Two bosons in a one-dimensional trap with a point barrier

Two identical bosons A of mass 1 move on a continuous line, each in a harmonic trap with ħ = ω = 1, at whose centre sits a fixed point barrier B. Pairs repel by gδ(x − x′), with g(AA) = 0.5 and g(AB) = 2. E is the lowest level of even parity.

Bounds are rounded outwards (lower ones down, upper ones up). Gaps come from the printed numbers.

In mass-scaled coordinates this is a plane oscillator, where a pair of reduced mass μ makes a δ line of strength γ = g√μ: 0.5√(1/2) = 0.35355 for AA and 2√1 = 2.0000 for AB. Each ordering fills a wedge of angle φ, with cos²φ = (1/2) × 1/1² = 1/2 (45.00°) for AAB and φ = 90° for ABA. Free levels are 1, 3, 3, 5, 5, 5, 7, 7, …, and hard cores on all three pairs give 1 + 180°/90.00° in ABA, so 1 ≤ E ≤ 3.

In the free state with (0, 0) quanta along and across AA, √π V = 0.35355 + 2 × 2.0000 ≈ 4.354, so first order estimates 1 + 4.354/√π = 3.456, beyond even the hard-core value.

Weinstein weakens each line by letting it act on only n Hermite modes. With G their free resolvent, each negative eigenvalue of 1/γ + G(ε) is a level lifted above ε. Take ε = 2.1 and the mode exp(−x²/2), which leaves 1.6 for the motion across. On one line G = Γ(−0.55)/2Γ(−0.05) = 0.08673. Between lines √π G = Σⱼ C(2j, j) 4⁻ʲ cos²ʲφ/(2j + 1 − ε):
AA and AB: −1/1.1 + (1/4)/0.9 + (3/32)/2.9 + (5/128)/4.9 + (35/2048)/6.9 + …, so the whole series gives G = −0.33125
AB and the other AB: −1/1.1, so G = −0.51290.
On AA and the normalized sum of the AB modes (whose coupling to AA gains √2), 1/γ + G = [[2.82843 + 0.08673, −0.46846], [−0.46846, 0.50000 + 0.08673 − 0.51290]], with eigenvalues −0.0014 and 2.99. Of one free level under 2.1, none can stay, so E ≥ 2.1. At 2.15, [[2.958, −0.423], [−0.423, 0.139]] lifts zero of one, too few.

Rayleigh–Ritz with polynomials in each wedge's polar coordinates gives upper bounds. Gaps are relative to the shift from 1, about 1.28.
n | trial functions | lower | upper | gap | time
1 | 6 | 2.10 | 2.32 | 17% | 80 ms
2 | 15 | 2.261 | 2.286 | 2.0% | 90 ms
4 | 45 | 2.2797 | 2.2845 | 0.38% | 0.10 s
8 | 91 | 2.2831 | 2.2845 | 0.11% | 0.15 s
16 | 191 | 2.28403 | 2.28441 | 0.030% | 0.30 s
32 | 305 | 2.28428 | 2.28441 | 0.010% | 0.72 s
So 2.28428 ≤ E ≤ 2.28441. Eight modes give 2.166 without AA (whose trial ⟨V⟩ is 0.090) and 1.174 without AB (whose trial ⟨V⟩ is 0.525).

The same methods enclose the other low levels of this symmetry.
level | free | bounds (lower at n = 8) | all cores hard
second | 3 | [3.151584, 3.151614] | 1 + 180°/45.00° ≈ 5.000 in AAB
third | 3 | [4.1344, 4.1376] | 3 + 180°/90.00° ≈ 5.000 in ABA
fourth | 5 | [5.133292, 5.133348] | 3 + 180°/45.00° ≈ 7.000 in AAB
fifth | 5 | [5.97114, 5.97199] | 5 + 180°/90.00° ≈ 7.000 in ABA
sixth | 5 | [6.0397, 6.0444] | 1 + 540°/90.00° ≈ 7.000 in ABA

Scaling all couplings:
g(AA), g(AB) | lower at n = 16 | upper
0.05, 0.2 | 1.2272982 | 1.2273030
0.25, 1 | 1.85773 | 1.85791
1, 4 | 2.65258 | 2.65297
5, 20 | 2.94298 | 2.94317